Extending a lower bound as orbitals are added: one N=O bond and two lone pairs of the singlet [N]O with its N–O–H angle at 105°

The singlet HNO (SMILES [N]O), with its N–O–H angle set to 105°. It lies in the xy plane. Bond lengths in Å: N–O 1.26. We keep 8 electrons in 6 localized RHF/def2-SVP orbitals, and freeze the other 8. Filled in the mean field: 1 = σ(N–O), 2 = sp(O), 3 = πz(N–O), 4 = p(N). Empty: 5 = πz*(N–O), 6 = σ*(N–O).

Let a_p and b_p remove an up and a down electron from orbital p, and E_pq = a_p†a_q + b_p†b_q. Then H = Σ h_pq E_pq + ½ Σ (pq|rs) (E_pq E_rs − δ_qr E_ps) is defined by these rounded integrals, with h_pq = h_qp and (pq|rs) = (qp|rs) = (rs|pq). Any others are set to zero. That can drop small repulsion integrals, apart from their mean field, which we add to h. With that and the rounding, this H is only a model of the active space. Energies are in millihartree.
h11 = −5581, h22 = −4829, h33 = −4588, h44 = −3657, h55 = −3806, h66 = −4081, h12 = −254, h14 = 36, h16 = 358, h24 = 103, h26 = 152, h35 = 284, h46 = 4
(11|11) = 907, (11|22) = 599, (11|33) = 654, (11|44) = 551, (11|55) = 579, (11|66) = 779, (22|22) = 916, (22|33) = 660, (22|44) = 332, (22|55) = 408, (22|66) = 554, (33|33) = 674, (33|44) = 400, (33|55) = 477, (33|66) = 588, (44|44) = 693, (44|55) = 606, (44|66) = 590, (55|55) = 666, (55|66) = 614, (66|66) = 756
(12|12) = 31, (13|13) = 64, (14|14) = 32, (15|15) = 22, (16|16) = 197, (23|23) = 73, (24|24) = 3, (25|25) = 21, (26|26) = 38, (34|34) = 6, (35|35) = 109, (36|36) = 29, (45|45) = 31, (46|46) = 36, (56|56) = 40
(11|12) = 21, (11|14) = −2, (11|16) = −60, (11|24) = −13, (11|26) = −53, (11|35) = −35, (22|12) = 27, (22|14) = −12, (22|16) = −166, (22|24) = 10, (22|26) = 20, (22|35) = −158, (33|12) = 21, (33|16) = −119, (33|24) = −2, (33|26) = −12, (33|35) = −115, (44|12) = −6, (44|14) = −3, (44|16) = 128, (44|24) = −3, (44|26) = −44, (44|35) = 97, (55|12) = −3, (55|14) = −2, (55|16) = 87, (55|26) = −38, (55|35) = 79, (66|12) = 6, (66|14) = −2, (66|16) = 5, (66|24) = −5, (66|26) = −44
(12|14) = −12, (12|16) = −23, (12|26) = −26, (12|35) = −11, (12|46) = −5, (13|15) = 3, (13|23) = 34, (13|25) = −19, (13|36) = −22, (13|56) = 36, (14|24) = −4, (14|26) = 4, (14|46) = 30, (15|23) = −8, (15|36) = 20, (15|56) = 19, (16|26) = −15, (16|35) = 113, (23|25) = −38, (23|36) = −18, (23|45) = −2, (23|56) = 11, (24|26) = 4, (24|35) = −2, (24|46) = −5, (25|36) = 7, (25|56) = −10, (26|35) = −17, (34|45) = 13

We have numbered the empty orbitals roughly in order of falling occupation, from a preliminary diagonalization of the whole active space. We begin with orbitals 1 to 5, dropping every term of H that has another, and then bring back orbital 6. H, E₀, the operators and the sums over orbitals always refer to the orbitals kept so far.

E₀ is the lowest energy of this finite-basis H for 8 electrons with total spin 0. ⟨H⟩ is linear in the moments γ_pq = ⟨E_pq⟩ and Γ(pq|rs) = ⟨E_pq E_rs⟩ − δ_qr γ_ps, the spin-free one- and two-electron reduced density matrices (RDMs). As H is real, we can take the state to be real, with γ_pq = γ_qp and Γ(pq|rs) = Γ(rs|pq) = Γ(qp|sr). Minimizing ⟨H⟩ over all values of the moments that meet a chosen set of necessary conditions is a semidefinite program, and gives a lower bound (the variational 2-RDM method, or bootstrap).

Our operators are the excitations E_pq, the triplet excitations M_pq = √6 b_p†a_q, the singlet pairs S_pq = b_q a_p + b_p a_q, the triplet pairs T_pq = √6 a_q a_p, the hole pairs S† and T†, and c_p = √2 a_p and c†. The square roots only clear fractions. Averaging a state over all directions of its spin leaves γ and Γ unchanged, so we always do so, for trial states too. Then γ and Γ determine the averages of our operators' products. Normal ordering gives
⟨E_pq†E_rs⟩ = δ_pr γ_qs + Γ(qp|rs)
⟨M_pq†M_rs⟩ = 3δ_pr γ_qs − Γ(qp|rs) − 2Γ(qs|rp)
⟨T_pq†T_rs⟩ = Γ(pr|qs) − Γ(ps|qr)
For holes, add 2δ_pq w_rs + 2δ_rs w_pq − δ_ps w_rq − δ_rq w_ps to each Γ(pq|rs), where w = δ − γ.

The N-representability conditions that we impose are:
- Sum rules, two for the number of electrons and one for the total spin: Σ γ_pp = 8, Σ_r Γ(pq|rr) = 7γ_pq and Σ_r Γ(pr|rq) = −2γ_pq.
- Box bounds: 0 ≤ γ_pp ≤ 2, 0 ≤ Γ(pp|qq) ≤ 4, and any other γ is within ±1 and Γ within ±2.
- ⟨A†A⟩ ≥ 0 for each single operator A above.
- The square O†O has ⟨O†O⟩ ≥ 0 for every real combination O of the operators in a chosen basis, so that their moment matrix ⟨A†B⟩ is positive semidefinite. It has a block for each type of operator, and the constant 1 counts as type E. Complete blocks give the P (S, T), Q (S†, T†) and G (E, M) conditions. With only two holes, as at the start, Q alone would already be exact.

This H is small enough to diagonalize, so we do that first. To make a trial state, we take the main kets of the exact lowest state, and optimize and round their amplitudes. This trial state, which we don't normalize, gives an upper bound. In its kets, pq creates the singlet pair a_p†b_q† + a_q†b_p†, and pp creates a_p†b_p†.
ψ = 200|11 22 33 44⟩ − 36|11 22 33 55⟩ − 20|11 22 44 55⟩ + 7|11 22 35 44⟩ + 6|11 24 33 55⟩ − 2|11 33 44 55⟩ − |14 22 33 55⟩ − |22 33 44 55⟩
Its energy is U ≈ −21770.664, and its correlation energy, counted from its first ket, is 16.7. The orbitals hold 2.00, 2.00, 1.98, 1.94 and 0.09 electrons, each rounded separately. By the gap we mean U minus the lower bound, and by a gain or loss a rise or fall of the lower bound. We also solve with complete blocks beforehand, and use that bound and E₀ to judge our progress and decide when to stop.

We start with the operators that come nearest to annihilating ψ, those whose ⟨A†A⟩ in ψ is under 0.7 times its average over all states with this number and spin:
Block E: all but the constant, E11, E22, E33, E44, E51, E52, E53 and E54
Block M: all but M51, M52, M53 and M54
Block S: S15, S25, S35, S45, S55
Block S†: all but S55†
Block T: T15, T25, T35, T45
Block c: c5
Block c†: all but c5†
The bound is then −22148.

At each step we look for single operators or small groups that would rule out the current minimizer, and shortlist them, mainly by cheap estimates that use ψ. We try each candidate by solving again, and keep the one that raises the bound most per operator. Those that we show or work through are picked afterwards: the winner, and a sample that favours large gains and violations. Choices are made before rounding, and ties or very near ties are broken arbitrarily. Gains, losses and computed bounds follow from the rounded gaps, so a very small gain or loss shows as zero. Moments, matrix entries, weights and other diagnostics are each rounded from unrounded values, so they can disagree in the last digits, or show as zero when small. Numbers are computed in floating point unless they are called proved. Proved bounds are rounded outwards, and the windows between them come from the printed numbers, as do percentages. By the minimizer we mean the optimal moments, taken near their analytic centre if they aren't unique.

In tables, O combines the new operators, and perhaps some already in the basis, so that its square has a negative average at the minimizer.

Steps 1 and 2, showing only what we keep:
step | gap | add | O | ⟨O†O⟩ | in ψ | gain
1 | 377 | S55† | S33† + S55† | −8.0 | 3.1 | 366
2 | 10.92 | T23†, T25† | T23† − T25† | −2.7 | 0 | 10.87

With 3 operators added, the gap is 0.051. We stop here, and accept this gap against the 0.047 that complete blocks would leave. We try removing each operator in turn, and drop 29 that add little. We keep these, with a gap of 0.052:
Complete blocks: S†
Block E: E13, E15, E23, E25, E31, E32, E34, E43, E45
Block M: all but M11, M21, M33, M35, M41, M44, M51, M52, M53, M54 and M55
Block T†: T23†, T25†

The sum-of-squares certificate for the conditions that we chose, rounded to rational numbers and verified in exact arithmetic, proves E₀ ≥ −21770.717.

With the trial state, we have proved −21770.717 ≤ E₀ ≤ −21770.664, a window of 0.053, or 0.32% of ψ's correlation energy. Our earlier diagonalization gave E₀ ≈ −21770.711, so the lower bound is off by 0.006 and the upper by 0.047.

Now bring back orbital 6, σ*(N–O). That can lower E₀, so the last lower bound need not hold.

As before, we first diagonalize H, solve with complete blocks, and make a trial state:
ψ = 500|11 22 33 44⟩ − 77|11 22 33 55⟩ − 50|11 22 44 55⟩ − 34|22 33 44 66⟩ + 32|11 22 35 44⟩ − 21|16 22 35 44⟩ + 12|11 24 33 55⟩ − 11|11 22 33 66⟩ + 8|11 26 35 44⟩ + 8|13 22 44 56⟩ + 8|16 22 44 55⟩ − 7|11 22 44 66⟩ − 7|11 33 44 66⟩ − 6|12 33 44 66⟩ + 6|22 33 55 66⟩ − 5|11 33 44 55⟩ − 4|16 22 33 55⟩ + 4|22 44 55 66⟩ − 3|11 22 35 66⟩ + 3|11 22 55 66⟩ − 3|11 26 44 55⟩ − 3|16 22 33 44⟩ − 3|22 33 44 55⟩ + 2|22 35 44 66⟩ + |12 35 44 66⟩
Its energy is U ≈ −21809.152, and its correlation energy, counted from its first ket, is 55. The orbitals hold 1.98, 2.00, 1.96, 1.95, 0.09 and 0.02 electrons.

With the basis that we have, the bound is −28402.

No operator in the basis acts on the new orbital yet. So for as long as box bounds account for over 30% of the gap, we try whole classes of operators that do, and keep the class that gains most per operator if it closes at least a fifth of the gap. The gap is 6593.
The off-diagonal moments that lower the minimizer's energy most, relative to ψ, are Γ(16|22) = 2 (−0.05 in ψ; coefficient −332 in ⟨H⟩, counting every term with this moment), Γ(16|44) = −2 (−0.05 in ψ; coefficient 256 in ⟨H⟩) and Γ(16|33) = 2 (−0.03 in ψ; coefficient −238 in ⟨H⟩).
add | gain
E16, E26, E36, E46, E56 | 958
E16, E26, E36, E46, E56, E61, E62, E63, E64, E65, E66 | 2068
E61, E62, E63, E64, E65 | 792
M16, M26, M36, M46, M56 | 2602
M16, M26, M36, M46, M56, M61, M62, M63, M64, M65, M66 | 4648
M61, M62, M63, M64, M65 | 2458
S16, S26, S36, S46, S56, S66 | 314
S16†, S26†, S36†, S46†, S56†, S66† | 3477
T16, T26, T36, T46, T56 | 64
T16†, T26†, T36†, T46†, T56† | 417
We keep S16†, S26†, S36†, S46†, S56† and S66†.

The dual solution is a certificate: it writes ⟨H⟩ as the bound plus nonnegative terms, such as weighted squares. A term's slack is its value in ψ, so the slacks add up to the gap and show where the bound, or ψ, falls short. In a tight certificate, an operator's square can therefore have a large weight only if the operator nearly annihilates ψ. A certificate's split into squares isn't unique, so squares that we quote in different places can come from different splits.

The gap is 3116.
Terms with most slack, taking at most one from each block: 289(2 + Γ(16|44)) has 563; 229(2 + Γ(16|55)) has 455.
Off the diagonal, the energy is lowered most by Γ(16|22) = 2 (−0.05 in ψ; coefficient −332 in ⟨H⟩), Γ(16|44) = −2 (−0.05 in ψ; coefficient 256 in ⟨H⟩), Γ(16|33) = 2 (−0.03 in ψ; coefficient −238 in ⟨H⟩) and Γ(16|53) = −2 (0.03 in ψ; coefficient 226 in ⟨H⟩).
add | gain
E16, E26, E36, E46, E56 | 1073
E16, E26, E36, E46, E56, E61, E62, E63, E64, E65, E66 | 1610
E61, E62, E63, E64, E65 | 1408
M16, M26, M36, M46, M56 | 1159
M16, M26, M36, M46, M56, M61, M62, M63, M64, M65, M66 | 1906
M61, M62, M63, M64, M65 | 720
S16, S26, S36, S46, S56, S66 | 18
T16, T26, T36, T46, T56 | 187
T16†, T26†, T36†, T46†, T56† | 470
We keep E61, E62, E63, E64 and E65.

The gap is 1708.
Slack in each block or other part of the certificate, leaving out any that rounds to zero: box bounds 1071, single operators 20, E 199, M 4, S† 414.
Terms with most slack: 245(2 + Γ(16|44)) has 477; 177(2 − Γ(16|22)) has 362; the square of E15 − 0.97 E63 − 0.55 E13 − 0.39 E65 + … with weight 98 has 180.
Off the diagonal, the energy is lowered most by Γ(16|22) = 2 (−0.05 in ψ; coefficient −332 in ⟨H⟩), Γ(16|44) = −2 (−0.05 in ψ; coefficient 256 in ⟨H⟩) and Γ(35|44) = −1.07 (0.21 in ψ; coefficient 194 in ⟨H⟩).
add | gain
E16, E26, E36, E46, E56 | 180
E16, E26, E36, E46, E56, E66 | 202
M16, M26, M36, M46, M56 | 474
M16, M26, M36, M46, M56, M61, M62, M63, M64, M65, M66 | 752
M61, M62, M63, M64, M65 | 208
S16, S26, S36, S46, S56, S66 | 115
T16, T26, T36, T46, T56 | 8
T16†, T26†, T36†, T46†, T56† | 83
We keep M16, M26, M36, M46 and M56.

The gap is 1234.
Terms with most slack: 183(2 + Γ(16|44)) has 357; 108(2 − Γ(16|22)) has 222; the square of S56† + 0.84 S13† + 0.65 S15† − 0.36 S36† + … with weight 108 has 191.
Off the diagonal, the energy is lowered most by Γ(16|22) = 2 (−0.05 in ψ; coefficient −332 in ⟨H⟩), Γ(16|44) = −2 (−0.05 in ψ; coefficient 256 in ⟨H⟩), Γ(35|44) = −1.17 (0.21 in ψ; coefficient 194 in ⟨H⟩) and Γ(16|35) = −1.11 (−0.19 in ψ; coefficient 226 in ⟨H⟩).
add | gain
E16, E26, E36, E46, E56 | 173
E16, E26, E36, E46, E56, E66 | 174
M61, M62, M63, M64, M65 | 248
M61, M62, M63, M64, M65, M66 | 278
S16, S26, S36, S46, S56, S66 | 1
T16, T26, T36, T46, T56 | 6
T16†, T26†, T36†, T46†, T56† | 99
We keep M61, M62, M63, M64 and M65.

Steps 1 to 3, showing only what we keep:
step | gap | add | O | ⟨O†O⟩ | in ψ | gain
1 | 986 | E16, E22, E44 | E16 + 0.7 E44 − 0.6 E22 | −4.2 | 0.09 | 656
2 | 330 | E53 | E16 + 0.8 E53 | −1.1 | 1.0 | 154
3 | 175.7 | E55 | E16 + 0.7 E55 − 0.4 E22 + 0.3 E61 | −0.74 | 0.77 | 74.7

If a square averages to −v at the minimizer, forcing it up to zero should raise the bound by about kv²/2, where k is its stiffness. A new operator often gains more than that, since it allows other squares too. One extra solve gives the stiffness of every square: 1/k = gᵀ(∇²Φ)⁻¹g, where g is the gradient of that average with respect to the independent moments, and Φ = −μ Σ log det is the interior-point solver's barrier, summed over the blocks and scalar inequalities, at the central path's point with μ = gap/200.

Step 4. The gap is 101.0. We try 29 candidates, and show 12.
Terms with most slack: the square of E16 + 0.31 E44 − 0.28 E22 + 0.26 E53 + … with weight 397 has 31; the square of S33† + 0.34 S55† − 0.31 S35† − 0.26 S26† + … with weight 83 has 15.
(a) The minimizer has γ55 = 0.49 (0.09 in ψ). For A = T25† and B = T36†,
⟨A†A⟩ = 6 − 3γ22 − 3γ55 + Γ(22|55) − Γ(25|52) = 0
⟨A†B⟩ = Γ(23|56) − Γ(26|53) = −0.41, ⟨B†B⟩ = 6 − 3γ33 − 3γ66 + Γ(33|66) − Γ(36|63) = 0.30
So O = A + 0.7B has ⟨O†O⟩ = −0.43, against 0.073 in ψ.
Adding T36† would give the enlarged matrix the lowest eigenvalue −0.44, whose eigenvector's square has stiffness 97, which suggests a gain of 9.4. It gains 13.8.
(b) The minimizer has Γ(16|53) = −0.20 (0.03 in ψ; coefficient 226 in ⟨H⟩), Γ(35|53) = −0.36 (−0.03 in ψ; coefficient 109 in ⟨H⟩), Γ(35|35) = −0.42 (−0.19 in ψ; coefficient 109 in ⟨H⟩), γ33 = 1.82, γ55 = 0.49, γ66 = 0.15, Γ(16|35) = −0.24 and Γ(16|61) = −0.05. For O = E35 + 0.9 E16 + 0.4 E53,
⟨O†O⟩ = [γ55 + Γ(35|53)] + 0.81[γ66 + Γ(16|61)] + 0.16[γ33 + Γ(35|53)] + 1.8Γ(16|53) + 0.8Γ(35|35) + 0.72Γ(16|35) = 0.13 + 0.08 + 0.23 − 0.36 − 0.34 − 0.17 = −0.43, against 0.16 in ψ.
Adding E35 would give eigenvalue −0.59 and stiffness 130, so we expect 23. It gains 71.6.
(c) The minimizer has γ55 = 0.49 (0.09 in ψ) and Γ(33|44) = 3.06 (3.83 in ψ). For A = T34† and B = T45†,
⟨A†A⟩ = 6 − 3γ33 − 3γ44 + Γ(33|44) − Γ(34|43) = 0
⟨A†B⟩ = 3γ35 + Γ(34|45) − Γ(35|44) = 0.73, ⟨B†B⟩ = 6 − 3γ44 − 3γ55 + Γ(44|55) − Γ(45|54) = 0
So O = A − B has ⟨O†O⟩ = −1.5, against less than 0.01 in ψ.
Adding T34† and T45† would give eigenvalue −0.73 and stiffness 100, so we expect 27. They gain 22.7, and separately they gain 3.6 and 1.6.
Gains from other candidates: the constant → 21.6; E11 → 19.5; M33 → 10.4; M35 → 4.0; M55 → 2.4; T36 and T56 → 6.7; T13† → 1.3; T34†, T45† and T56† → 35.3; T56† → 10.8.
We keep E35, which moves an electron from πz*(N–O) to πz(N–O). Since E35 puts an electron into the nearly full πz(N–O), it nearly annihilates ψ, and its square averages to only 0.057 there. The new certificate has E35 in the square of E35 + 0.77 E16 − 0.57 E22 + 0.51 E55 + …, with weight 125, and its cross terms with E35 supply 191 of the coefficient 226 of Γ(16|53) in ⟨H⟩.

Step 5. The gap is 29.44. We try 29 candidates, and show 13.
Terms with most slack: the square of E16 + 0.6 E35 − 0.44 E22 + 0.4 E44 + … with weight 270 has 6; the square of S44† + S33† + 0.94 S11† + 0.8 S22† + … with weight 20 has 3.8; the square of M36 + 0.6 M31 − 0.51 M56 − 0.39 M32 + … with weight 46 has 3.3.
(a) The minimizer has Γ(13|36) = −0.12 (0.02 in ψ; coefficient −44 in ⟨H⟩) and Γ(16|33) = 0.10 (−0.03 in ψ; coefficient −238 in ⟨H⟩). For A = T13† and B = T36†,
⟨A†A⟩ = 6 − 3γ11 − 3γ33 + Γ(11|33) − Γ(13|31) = 0
⟨A†B⟩ = 3γ16 + Γ(13|36) − Γ(16|33) = −0.28, ⟨B†B⟩ = 6 − 3γ33 − 3γ66 + Γ(33|66) − Γ(36|63) = 0.18
So O = A + 0.7B has ⟨O†O⟩ = −0.30, against 0.027 in ψ.
Adding T13† and T36† would give eigenvalue −0.22 and stiffness 140, so we expect 3.4. They gain 10.06, and separately they gain 0.58 and 1.71.
(b) The minimizer has Γ(45|56) = −0.11 (0.00 in ψ; coefficient 0 in ⟨H⟩) and Γ(55|55) = 0.16 (0.07 in ψ). For A = M46, B = M55 and C = M16,
⟨A†A⟩ = 3γ66 − 2Γ(44|66) − Γ(46|64) = 0.13
⟨A†B⟩ = −2Γ(45|56) − Γ(46|55) = 0.28, ⟨B†B⟩ = 3γ55 − 3Γ(55|55) = 0.24
⟨A†C⟩ = −2Γ(14|66) − Γ(16|64) = 0.01, ⟨B†C⟩ = −2Γ(15|56) − Γ(16|55) = −0.14, ⟨C†C⟩ = 3γ66 − 2Γ(11|66) − Γ(16|61) = 0.07
So O = A − B − 0.7C has ⟨O†O⟩ = −0.37, against 0.084 in ψ.
Adding M55 would give eigenvalue −0.20 and stiffness 19, so we expect 0.38. It gains 2.42.
(c) The minimizer has Γ(13|36) = −0.12 (0.02 in ψ; coefficient −44 in ⟨H⟩), γ11 = 1.96, γ16 = −0.02, γ66 = 0.06, Γ(13|31) = −1.88 and Γ(36|63) = −0.06. For O = E36 + 0.7 E31,
⟨O†O⟩ = [γ66 + Γ(36|63)] + 0.49[γ11 + Γ(13|31)] + 1.4[γ16 + Γ(13|36)] = 0.000 + 0.039 − 0.196 = −0.157, against 0.013 in ψ.
Adding E36 would give eigenvalue −0.12 and stiffness 670, so we expect 4.8. It gains 11.20.
Gains from other candidates: the constant → 4.98; E11 → 6.73; M11 → 0.83; M21 → 0.89; M33 → 5.63; M44 → 0.78; M66 → 0.93; S45 and S56 → 0.18; T13† → 0.58; T45† → 0.38.
We keep E36, which moves an electron from σ*(N–O) to πz(N–O). Since E36 takes an electron from the nearly empty σ*(N–O), it nearly annihilates ψ, and its square averages to only 0.0030 there. The new certificate has E36 in the square of E36 + 0.39 E31 − 0.17 E32 + 0.13 E23 + …, with weight 160, and its cross terms with E36 supply 126 of the coefficient 716 of γ16 in ⟨H⟩.

Step 6. The gap is 18.24. We try 29 candidates, and show 10.
Slack by part: single operators 2.3, E 5.8, M 4.4, S† 5.5, T† 0.2.
(a) The minimizer has Γ(46|66) = 0.054 (0.00 in ψ; coefficient 0 in ⟨H⟩), Γ(66|66) = 0.037 (0.012 in ψ), γ66 = 0.037, Γ(44|66) = 0.01 and Γ(46|64) = −0.01. For O = M66 + 0.7 M46,
⟨O†O⟩ = [3γ66 − 3Γ(66|66)] + 0.49[3γ66 − 2Γ(44|66) − Γ(46|64)] − 4.2Γ(46|66) = 0.000 + 0.049 − 0.227 = −0.178, against 0.038 in ψ.
Adding M66 would give eigenvalue −0.17 and stiffness 14, so we expect 0.20. It gains 0.99.
(b) The minimizer has Γ(13|56) = −0.054 (−0.023 in ψ; coefficient 72 in ⟨H⟩), Γ(56|65) = −0.037 (0.00 in ψ; coefficient 40 in ⟨H⟩), γ11 = 1.97 and Γ(13|31) = −1.91. For O = E56 + 0.6 E31,
⟨O†O⟩ = [γ66 + Γ(56|65)] + 0.36[γ11 + Γ(13|31)] + 1.2Γ(13|56) = 0.000 + 0.022 − 0.065 = −0.043, against 0.0081 in ψ.
Adding E56 would give eigenvalue −0.046 and stiffness 770, so we expect 0.81. It gains 2.68.
(c) The minimizer has Γ(26|35) = 0.19 (0.06 in ψ; coefficient −34 in ⟨H⟩), Γ(26|53) = 0.020 (−0.009 in ψ; coefficient −34 in ⟨H⟩), Γ(26|62) = −0.037 (−0.021 in ψ; coefficient 38 in ⟨H⟩), γ33 = 1.94, γ55 = 0.19, Γ(35|35) = −0.19 and Γ(35|53) = −0.10. For O = E26 − 0.4 E35 − 0.1 E53,
⟨O†O⟩ = [γ66 + Γ(26|62)] + 0.16[γ55 + Γ(35|53)] + 0.01[γ33 + Γ(35|53)] − 0.8Γ(26|53) − 0.2Γ(26|35) + 0.08Γ(35|35) = 0.000 + 0.014 + 0.018 − 0.016 − 0.038 − 0.015 = −0.037, against 0.012 in ψ.
Adding E26 would give eigenvalue −0.058 and stiffness 770, so we expect 1.3. It gains 2.45.
Gains from other candidates: E14 → 0.18; E52 → 1.08; M11 → 0.57; M35 → 1.04; M55 → 0.64; T15† → 0.33; T56† → 1.75.
We keep E56, which moves an electron from σ*(N–O) to πz*(N–O). The new certificate has E56 in the square of E56 + 0.53 E31 + 0.4 E13 + 0.34 E15 + …, with weight 80, and its cross terms with E56 supply 63 of the coefficient 72 of Γ(13|65) in ⟨H⟩.

Step 7. The gap is 15.56. We try 30 candidates, and show 9.
add | lowest eigenvector of the enlarged matrix | eigenvalue −v | eigenvector's square in ψ | k | kv²/2 | gain
E26 | 0.8 E26 − 0.5 E35 − 0.2 E16 − 0.2 E53 + … | −0.047 | 0.016 | 1100 | 1.2 | 2.44
E26, E46, E66 | 0.6 E46 + 0.5 E26 − 0.4 E66 − 0.4 E35 + … | −0.074 | 0.033 | 120 | 0.33 | 4.61
E46 | 0.8 E46 + 0.5 E16 + 0.2 E55 + 0.1 E44 + … | −0.044 | 0.018 | 310 | 0.30 | 0.57
E51 | 0.8 E56 + 0.5 E31 − 0.2 E25 + 0.05 E51 + … | −0.0046 | 0.0059 | 28000 | 0.30 | 0.53
M51 | 0.8 M56 − 0.6 M36 + 0.1 M32 + 0.06 M51 + … | −0.016 | 0.028 | 3000 | 0.38 | 0.37
M53 | 0.8 M26 + 0.6 M16 + 0.2 M14 − 0.04 M53 + … | −0.0073 | 0.0088 | 5000 | 0.13 | 0.23
M55 | 0.8 M46 − 0.5 M55 + 0.3 M26 − 0.09 M64 + … | −0.076 | 0.051 | 26 | 0.08 | 0.37
M66 | 0.7 M66 + 0.6 M46 + 0.3 M26 − 0.2 M14 + … | −0.11 | 0.035 | 21 | 0.13 | 0.63
T56† | T23† + 0.07 T56† − 0.03 T25† | −0.024 | 0.015 | 3800 | 1.1 | 1.73
We keep E26, which moves an electron from σ*(N–O) to sp(O).

Step 8. The gap is 13.12. We try 30 candidates, and show 9.
Slack by part: single operators 1.0, E 4.7, M 3.1, S† 4.2, T† 0.1.
add | eigenvector | −v | in ψ | k | kv²/2 | gain
E14 | 0.6 E14 + 0.5 E35 + 0.4 E26 − 0.3 E22 + … | −0.014 | 0.011 | 730 | 0.07 | 0.18
E33 | 0.8 E16 − 0.4 E33 + 0.3 E35 + 0.2 E22 + … | −0.017 | 0.0046 | 2800 | 0.40 | 1.52
E52 | 0.9 E36 − 0.3 E56 + 0.2 E25 + 0.06 E52 + … | −0.0059 | 0.0075 | 9100 | 0.16 | 0.42
M51 | 0.8 M56 − 0.5 M36 + 0.2 M31 + 0.07 M51 + … | −0.021 | 0.025 | 3300 | 0.73 | 0.57
M54 | 0.7 M56 + 0.6 M45 − 0.2 M65 − 0.2 M54 + … | −0.084 | 0.067 | 44 | 0.16 | 0.23
M66 | 0.7 M66 + 0.6 M46 − 0.3 M16 + 0.2 M26 + … | −0.10 | 0.053 | 27 | 0.14 | 0.64
S44, S55, S66 | 0.8 S66 + 0.5 S55 + 0.2 S44 | −0.051 | 0.068 | 480 | 0.62 | 0.73
T45† | 0.7 T45† − 0.7 T25† + 0.2 T23† | −0.027 | 0.0030 | 170 | 0.06 | 0.14
T56† | 0.9 T23† − 0.3 T25† + 0.04 T56† | −0.010 | 0.0046 | 8900 | 0.45 | 0.76
We keep E33, which counts the electrons in πz(N–O).

Step 9. The gap is 11.60. We try 30 candidates, and show 9.
Terms with most slack: the square of S11† + 0.81 S44† + 0.73 S22† + 0.24 S33† + … with weight 40 has 1.7; the square of E16 + 0.69 E35 + 0.31 E44 + 0.26 E55 + … with weight 312 has 1.4.
add | eigenvector | −v | in ψ | k | kv²/2 | gain
E14 | 0.6 E35 + 0.6 E14 + 0.3 E26 − 0.2 E16 + … | −0.019 | 0.012 | 300 | 0.05 | 0.18
E46 | 0.9 E46 + 0.4 E16 + 0.2 E55 + 0.1 E26 + … | −0.048 | 0.018 | 520 | 0.60 | 1.07
E66 | 0.6 E35 + 0.5 E66 + 0.5 E16 − 0.4 E26 + … | −0.016 | 0.011 | 2000 | 0.26 | 0.87
M41 | 0.8 M26 + 0.3 M14 − 0.3 M16 + 0.2 M41 + … | −0.011 | 0.017 | 1500 | 0.09 | 0.21
M51 | 0.7 M56 − 0.6 M36 + 0.2 M31 + 0.08 M51 + … | −0.027 | 0.020 | 3100 | 1.1 | 0.70
M54 | 0.6 M56 + 0.6 M45 − 0.2 M13 − 0.2 M54 + … | −0.078 | 0.055 | 49 | 0.15 | 0.20
M66 | 0.7 M66 + 0.6 M46 − 0.3 M16 + 0.2 M26 + … | −0.10 | 0.039 | 25 | 0.13 | 0.76
S44, S55, S66 | 0.8 S66 + 0.5 S55 + 0.2 S44 | −0.042 | 0.059 | 570 | 0.50 | 0.79
T56† | 0.9 T23† − 0.4 T25† + 0.04 T56† | −0.0085 | 0.0037 | 11000 | 0.40 | 0.57
We keep E46, which moves an electron from σ*(N–O) to p(N).

Step 10. The gap is 10.53. We try 31 candidates.
As a check, we then solve for each operator not yet in block E, with these gains: the constant → 0.55; E11 → 0.89; E12 → 0.18; E14 → 0.12; E21 → 0.49; E24 → 0.00; E41 → 0.15; E42 → 0.23; E51 → 0.62; E52 → 0.35; E54 → 0.12; E66 → 0.94.
And for each not yet in block M: M11 → 0.24; M21 → 0.26; M33 → 0.05; M35 → 0.08; M41 → 0.23; M44 → 0.32; M51 → 0.76; M52 → 0.10; M53 → 0.16; M54 → 0.07; M55 → 0.22; M66 → 0.46.
And for each not yet in block T†: T12† → 0.00; T13† → 0.12; T14† → 0.00; T15† → 0.01; T16† → 0.00; T24† → 0.00; T26† → 0.00; T34† → 0.03; T35† → 0.00; T36† → 0.02; T45† → 0.06; T46† → 0.00; T56† → 0.40.
The best of these is also the best of our candidates. We keep E66, which counts the electrons in σ*(N–O). The new certificate has E66 in the square of E35 + 0.61 E16 + 0.34 E44 + 0.13 E66 + …, with weight 185.

Step 11. The gap is 9.59. We try 29 candidates, and show 9.
Slack by part: single operators 0.6, E 4.0, M 2.1, S† 2.8, T† 0.1.
add | eigenvector | −v | in ψ | k | kv²/2 | gain
1 | 0.5 E35 + 0.4 E26 + 0.2 E55 − 0.7 + … | −0.0014 | 0.0024 | 190000 | 0.19 | 0.41
E12 | 0.6 E16 − 0.6 E46 + 0.4 E12 + 0.2 E35 + … | −0.0034 | 0.0079 | 5200 | 0.03 | 0.10
E51 | 0.8 E56 + 0.5 E31 + 0.2 E15 + 0.06 E51 + … | −0.0065 | 0.0037 | 34000 | 0.72 | 0.84
E52 | 0.8 E36 − 0.3 E56 + 0.3 E25 + 0.06 E52 + … | −0.0050 | 0.0065 | 14000 | 0.18 | 0.41
M44 | 0.8 M44 − 0.5 M16 + 0.2 M42 − 0.07 M26 + … | −0.023 | 0.0024 | 290 | 0.08 | 0.33
M51 | 0.8 M56 + 0.4 M31 − 0.2 M36 + 0.06 M51 + … | −0.012 | 0.022 | 2500 | 0.18 | 0.33
M53 | 0.9 M16 + 0.5 M26 − 0.2 M46 − 0.03 M53 + … | −0.0046 | 0.0042 | 16000 | 0.17 | 0.22
T45† | 0.7 T45† − 0.7 T25† − 0.2 T23† | −0.025 | 0.0033 | 190 | 0.06 | 0.06
T56† | 0.9 T23† − 0.4 T25† + 0.03 T56† | −0.0067 | 0.0024 | 15000 | 0.34 | 0.42
We keep E51, which moves an electron from σ(N–O) to πz*(N–O).

Step 12. The gap is 8.75. We try 30 candidates, and show 7.
add | eigenvector | −v | in ψ | k | kv²/2 | gain
E52 | 0.9 E36 + 0.3 E25 − 0.3 E56 + 0.06 E52 + … | −0.0050 | 0.0041 | 14000 | 0.18 | 0.41
M41 | 0.6 M46 − 0.5 M26 + 0.4 M22 − 0.2 M41 + … | −0.0045 | 0.013 | 3800 | 0.04 | 0.11
M44 | 0.8 M44 − 0.5 M16 + 0.2 M42 + 0.08 M46 + … | −0.027 | 0.0021 | 340 | 0.12 | 0.41
M53 | 0.8 M16 + 0.5 M26 + 0.2 M24 − 0.03 M53 + … | −0.0044 | 0.0039 | 17000 | 0.16 | 0.23
S44, S55, S66 | 0.8 S66 + 0.5 S55 + 0.2 S44 | −0.033 | 0.053 | 600 | 0.33 | 0.36
T45† | 0.7 T45† − 0.7 T25† − 0.07 T23† | −0.025 | 0.0032 | 200 | 0.06 | 0.07
T56† | 0.9 T23† − 0.3 T25† + 0.03 T56† | −0.0066 | 0.0023 | 16000 | 0.35 | 0.44
We keep T56†, which puts a triplet pair into πz*(N–O) and σ*(N–O). To see why T23† and T56† go together, note that T23†|11 26 35 44⟩ = −T56†|11 22 33 44⟩. These kets have amplitudes 8 and 500 in ψ, so they cancel in T23† + 0.016 T56†. Its square averages to 0.00030 in ψ, against 0.0017 for T23† alone. The new certificate has T56† in the square of T23† − 0.35 T25† + 0.03 T56†, with weight 85, and its cross terms with T56† supply 4.5 of the coefficient 14 of Γ(25|36) in ⟨H⟩.

With 35 operators added, the gap is 8.31. We stop here to keep the program small. We try removing each operator in turn, and drop M15, M25, M34, M43, M45, M62, M63 and M65, which add little. The gap is then 8.79.

The sum-of-squares certificate for the conditions that we chose, rounded to rational numbers and verified in exact arithmetic, proves E₀ ≥ −21817.95. These are some of its main squares:
weight | operator | slack
528 | E16 + 0.31 E35 + 0.23 E44 + 0.2 E55 + … | 0.8
250 | S13† − 0.16 S36† − 0.14 S15† + 0.08 S56† + … | 0.2
171 | S11† − 0.12 S16† + 0.09 S66† + 0.08 S33† + … | 0.4
127 | S33† − 0.39 S35† + 0.11 S26† + 0.08 S55† + … | 0.1
121 | E35 − 0.26 E22 + 0.25 E44 − 0.24 E26 + … | 0.4
Note that S13†|16 22 35 44⟩ = S56†|11 22 33 44⟩ and S13†|13 22 44 56⟩ = −2 S56†|11 22 33 44⟩. In ψ, |16 22 35 44⟩, |13 22 44 56⟩ and |11 22 33 44⟩ have amplitudes −21, 8 and 500, so they cancel in S13† + 0.074 S56†. Its square averages to 0.00086 in ψ, against 0.011 for S13† alone.

With the trial state, we have proved −21817.95 ≤ E₀ ≤ −21809.15, a window of 8.80, or 16% of ψ's correlation energy. Our earlier diagonalization gave E₀ ≈ −21809.51, so the lower bound is off by 8.44 and the upper by 0.36.

Here is a summary, with the gaps that complete blocks would leave, alone and with the T1 and T2 conditions (⟨O†O + OO†⟩ ≥ 0 for every cubic O):
orbitals | operators kept | gap | with P, Q and G | with T1 and T2 too
5 | 40 | 0.052 | 0.047 | 0.047
6 | 67 | 8.79 | 2.562 | 0.475